How a Zeeman field on C3 polarizes the rest of tropothione

Tropothione, C₇H₆S, is the planar ring C(S)–CH–CH–CH–CH–CH–CH, numbered 1 to 7 in that order, with S8 on C1. The ring atoms lie on a circle in the yz plane, with z pointing from its centre to C1 and numbers increasing from +z towards +y, and outside bonds are radial. Its bonds, and their symmetric copies, are C1–C2 = 1.45, C2–C3 = 1.37, C3–C4 = 1.43, C4–C5 = 1.37, C1–S8 = 1.68 and C–H = 1.09 Å. Ĥ is the Coulomb Hamiltonian of 8 π electrons (56 more are frozen) in 8 orbitals: π₁² π₂² π₃² π₄² of Hartree–Fock (RHF) in cc-pVDZ, and the 4 virtual π combinations closest to the STO-3G space. Its rounded integrals define a finite-basis problem, not the continuum one. Energies are in Eh, with totals counted from E(RHF) = −666.065 Eh. The Fock levels are π₁ −0.523, π₂ −0.423 (26% on C1), π₃ −0.406 (27% each on C3 and C6), π₄ −0.283 (49% on S8), π₅ 0.114 (32% on C1), π₆ 0.124 (24% each on C2 and C7), π₇ 0.384 (28% on C1) and π₈ 0.390 (26% each on C4 and C5). Percentages are uncertified weights of orbitals on atoms and, below, of vectors in excitations i → a of the RHF determinant (only the largest are listed).

ψ is the lowest of 900 ¹A₁ states (in C₂v), with energy E₀. Let O_b be the π spin S_z on atom b, in Löwdin-orthogonalized projections of the valence STO-3G functions. Adding −εO_a to Ĥ, where a is C3, changes ⟨O_b⟩ by εR_b to first order. Bound R_b, first when b is S8. Bounds are rounded outwards. Widths are taken from the printed bounds; other table entries, intermediate steps and diagnostics use unrounded values.

As an exception, the self-response's ratio to the uncoupled one comes from the printed numbers. Its range is rounded outwards.

R_b = 2⟨f|K⁻¹|g⟩, where K = Ĥ − E₀, and f and g are O_aψ and O_bψ, both triplets. An untimed diagonalization, then verified, supplies ψ and the gap in K ⪰ Δ for each symmetry in which f has a part:
symmetry | states | lowest state | Δ | f consists of | ‖f‖ | ‖g‖ | ⟨f, g⟩
³A₁ | 1160 | 74% π₄ → π₅ | 0.133 | 30% π₃ → π₈ and 15% π₁ → π₅ | 0.2818 | 0.377 | −0.0217
³B₂ | 1192 | 68% π₄ → π₆ | 0.131 | 31% π₃ → π₅ and 22% π₃ → π₇ | 0.2864 | 0 | 0

For any x and y, with residuals r = f − Kx and s = g − Ky, J = ⟨f, y⟩ + ⟨x, s⟩ is off by ⟨r|K⁻¹|s⟩. As ‖2K⁻¹ − 1/Δ‖ ≤ 1/Δ, R_b lies in 2J + (⟨r, s⟩ ± ‖r‖‖s‖)/Δ, summed over symmetries (Barnsley–Robinson). With x = y = 0 this is (−0.02166 ± 0.2818×0.3770)/0.133 ≈ [−0.97, 0.64]. Taking x = f/ω, with f's mean excitation energy ω = 0.277 and 0.268, and y likewise, gives −0.4007 + (−0.004469 ± 0.1406×0.1566)/0.133 ≈ [−0.60, −0.26]. Later rows make J stationary in larger spaces: the span of O_cψ over all atoms c, or excitations of the determinant. Widths are relative to the uncertified R_b = −0.472.
x and y | dimension | ms | 2J | centre shift | ± | R_b | relative width | R_a
x = y = 0 | 0 | 28 | 0 | −0.163 | 0.799 | [−0.97, 0.64] | 341% | [0.00, 2.45]
x ∝ f, y ∝ g | 2 | 39 | −0.401 | −0.034 | 0.166 | [−0.60, −0.26] | 72% | [1.18, 1.81]
span of all O_cψ | 7 | 36 | −0.469 | −0.01 | 0.062 | [−0.55, −0.41] | 30% | [1.30, 1.71]
singles | 16 | 55 | −0.233 | −0.452 | 1.067 | [−1.76, 0.39] | 456% | [0.91, 3.52]
up to doubles | 172 | 55 | −0.265 | −0.473 | 1.062 | [−1.80, 0.33] | 451% | [0.98, 3.58]
up to triples | 748 | 61 | −0.447 | −0.129 | 0.236 | [−0.82, −0.34] | 102% | [1.40, 1.90]
up to quadruples | 1604 | 110 | −0.458 | −0.084 | 0.146 | [−0.69, −0.39] | 64% | [1.42, 1.76]
up to quintuples | 2180 | 160 | −0.4714 | −0.0036 | 0.0062 | [−0.482, −0.468] | 3.0% | [1.449, 1.462]

Pooling the symmetries, with one gap and total norms, would make the doubles' interval 1.5 times as wide. The 7 vectors made from the correlated ψ give an interval 15 times narrower than the 172 excitations of the determinant.

For all atoms, beside the uncertified sum over uncoupled RHF orbitals:
b | bonds from C3 | ⟨f, g⟩ | uncoupled | x ∝ f, y ∝ g | span of all O_cψ | up to quintuples | first of all the trial spaces to fix the sign
C3 | 0 | 0.1614 | 0.381 | [1.18, 1.81] | [1.30, 1.71] | [1.449, 1.462] | x ∝ f, y ∝ g
C2 | 1 | −0.1242 | −0.252 | [−1.54, −0.90] | [−1.48, −1.04] | [−1.238, −1.225] | x ∝ f, y ∝ g
C4 | 1 | −0.0329 | −0.050 | [−0.62, −0.05] | [−0.54, −0.09] | [−0.300, −0.289] | x ∝ f, y ∝ g
C1 | 2 | 0.0062 | −0.004 | [−0.06, 0.35] | [0.12, 0.25] | [0.1815, 0.1904] | span of all O_cψ
C5 | 2 | 0.0115 | 0.008 | [0.02, 0.58] | [0.11, 0.56] | [0.314, 0.325] | x ∝ f, y ∝ g
C6 | 3 | −0.0027 | −0.012 | [−0.37, 0.26] | [−0.25, 0.15] | [−0.043, −0.030] | up to quintuples
C7 | 3 | 0.0022 | −0.006 | [−0.25, 0.39] | [−0.13, 0.31] | [0.070, 0.083] | up to quintuples
S8 | 3 | −0.0217 | −0.065 | [−0.60, −0.26] | [−0.55, −0.41] | [−0.482, −0.468] | x ∝ f, y ∝ g

Alternation of the sign with the number of bonds provably fails at C7. The uncoupled estimate has the wrong sign at C1 and C7. By the best bounds on R_a, the self-response is 3.80 to 3.84 times the uncoupled one.